A lower bound from overlapping impurity models for a benzenoid C₃₀H₁₆ hydrocarbon of eight rings in the Hubbard model

The molecule is C₃₀H₁₆, with the SMILES c1cc2ccc3cccc4c3c2c(c1)c1c2cccc3ccc5cccc(c5c32)c41. Its 30 carbons, numbered in that order, have one π orbital each, and the 37 bonds are 1–2–…–14, 15–16–…–29, 1–14, 3–12, 6–11, 10–30, 13–15, 15–30, 16–29, 20–29, 23–28 and 27–30. The Hamiltonian is H = −t Σ hᵢⱼ + U Σ nᵢ↑nᵢ↓, where hᵢⱼ = Σσ (c†ᵢσ cⱼσ + h.c.) hops along a bond. Here t = 1 and U = 2, so energies are in units of t.

We bound E₀, the lowest energy of this finite lattice model with 30 π electrons, by writing H as small impurity models plus free electrons.

Bounds are rounded outwards (lower ones down, upper ones up, after a tiny safety margin that can shift even round values). Gaps and their percentages come from the printed numbers.

The Hückel levels are ±2.674, ±2.435, ±2.070, ±1.965, ±1.951, ±1.516, ±1.368, ±1.353, ±1.306, ±1.142, ±1, ±0.928, ±0.769, ±0.605 and ±0.375, so 30 free electrons close a shell below a gap of 0.750. The best determinant found gives −27.913 and a matrix-product state of bond dimension 320 gives E₀ ≤ −29.679. The difference, 1.766, serves as the correlation energy.

Let P be the spin-summed density matrix of free electrons at a temperature τ. For τ = 0.5, the best of seven tried for single atoms, the chemical potential is 0.00 and the occupations, each rounded from its full value, are 1.99, 1.98, 1.97, 1.96 (×2), 1.91, 1.88, 1.87, 1.86, 1.82, 1.76, 1.73, 1.65, 1.54, 1.36, 0.64, 0.46, 0.35, 0.27, 0.24, 0.18, 0.14, 0.13, 0.12, 0.09, 0.04 (×2), 0.03, 0.02 and 0.01. In P, atom i is tied to just one other orbital, its bath fᵢ ∝ Σ Pᵢⱼcⱼ over j ≠ i. Since 2n↑n↓ = (n − 1)² + (n − 1), we take from H, for each atom, the two-orbital piece (nᵢ − 1)² − vΣσ(c†ᵢσfᵢσ + h.c.), with fᵢ normalized. What remains has no interaction, and the lowest energies of all the parts add up to a lower bound, although the fᵢ overlap. A piece's lowest energy is 0.5 − √(0.25 + 4v²). Below, fᵢ is row i of 100P, rounded and without its smallest entries, for the first of the equivalent atoms; v is tuned; and the slack is the piece's mean in the symmetry-averaged trial state less its bound.

atoms | fᵢ ∝ | v | energy ≥ | slack
1, 8, 18, 25 | 58c₂ + 58c₁₄ − 14c₁₂ − 7c₄ − 6c₁₅ + 3c₆ + 3c₁₀ | 0.53 | −0.6721 | 0.049
2, 7, 19, 24 | 58c₁ + 51c₃ − 15c₁₃ − 8c₅ − 4c₁₁ + 3c₇ + 3c₃₀ | 0.37 | −0.3931 | 0.083
3, 6, 20, 23 | 51c₂ + 50c₄ + 47c₁₂ − 14c₁₄ − 12c₆ − 4c₁₀ + 3c₈ − 3c₁₅ | 0.6 | −0.8001 | 0.060
4, 5, 21, 22 | 60c₅ + 50c₃ − 14c₁₁ − 8c₇ − 7c₁ + 4c₉ − 3c₁₃ | 0.44 | −0.5122 | 0.059
9, 14, 17, 26 | 58c₈ + 52c₁₀ − 14c₆ − 6c₁₅ − 6c₂₇ + 4c₄ − 4c₁₂ | 0.39 | −0.4265 | 0.079
10, 13, 16, 27 | 52c₉ + 48c₁₁ + 46c₃₀ − 15c₇ − 11c₁₃ − 6c₂₆ − 5c₂₈ − 4c₃ + 3c₁ − 3c₅ − 3c₁₆ | 0.54 | −0.6902 | 0.069
11, 12, 28, 29 | 48c₁₀ + 48c₁₂ + 47c₆ − 14c₄ − 14c₈ − 11c₁₅ − 5c₂₇ − 4c₂ − 4c₁₄ + 3c₂₉ | 0.57 | −0.7449 | 0.062
15, 30 | 49c₃₀ + 46c₁₃ + 46c₁₆ − 11c₁₁ − 11c₂₈ − 6c₁ − 6c₉ − 6c₁₈ − 6c₂₆ − 3c₃ + 3c₇ − 3c₂₀ + 3c₂₄ | 0.46 | −0.5471 | 0.087

The 30 pieces add up to at least −18.0506. H's one-body matrix less theirs has eigenvalues e = ±1.4965, ±1.2001, ±0.9422, ±0.8227, ±0.8113, ±0.4765, ±0.3589, ±0.3407, ±0.2853, ±0.2083, ±0.1000, ±0.0483, ±0.0453, ±0.0015 and ±0.0005, and the remainder is Σ e(n − 1) over those orbitals. With 30 electrons Σ e(n − 1) is at least −14.277, so E₀ ≥ −14.277 − 18.0506 = −32.3276. The 30 pieces' slacks add up to 2.018, which is 76% of the 2.6486 between this and the upper bound. The pieces take so much hopping that the gap at the Fermi level shrinks from 0.750 to almost nothing in the remainder.

With P unrounded, τ sets how far the baths reach. A piece can also be a bond with its baths (orthogonalized to it and each other), any one-body terms and tuned shares of U. Each bound is found and verified in about 0.1 s for atoms and 0.9 s for bonds, and gaps are shares of the correlation energy.

τ | neighbours' share of Σ Pᵢⱼ², i ≠ j | E₀ ≥ from 30 atoms | gap | E₀ ≥ from 37 bonds | gap
0.1 | 85% | −33.520 | 217% | −31.469 | 101%
0.2 | 87% | −33.072 | 192% | −31.218 | 87%
0.3 | 90% | −32.629 | 167% | −31.023 | 76%
0.5 | 94% | −32.242 | 145% | −30.838 | 66%
0.7 | 97% | −32.331 | 150% | −30.791 | 63%
1 | 99% | −32.720 | 172% | −30.900 | 69%
2 | 99.9% | −33.532 | 218% | −31.280 | 91%

Without baths, the bounds and gaps are −42.914 (749%) for atoms, −39.488 (555%) for bonds, −35.422 (325%) for triples and −32.494 (159%) for connected sets of four. At best, −30.791 ≤ E₀ ≤ −29.679. At other U, the best of those temperatures give:

U | best determinant | E₀ ≤ | τ | E₀ ≥ from atoms | gap | τ | E₀ ≥ from bonds | gap
4 | −16.956 | −20.396 | 1 | −25.314 | 143% | 1 | −22.377 | 58%
8 | −9.033 | −11.444 | 2 | −16.577 | 213% | 2 | −13.280 | 76%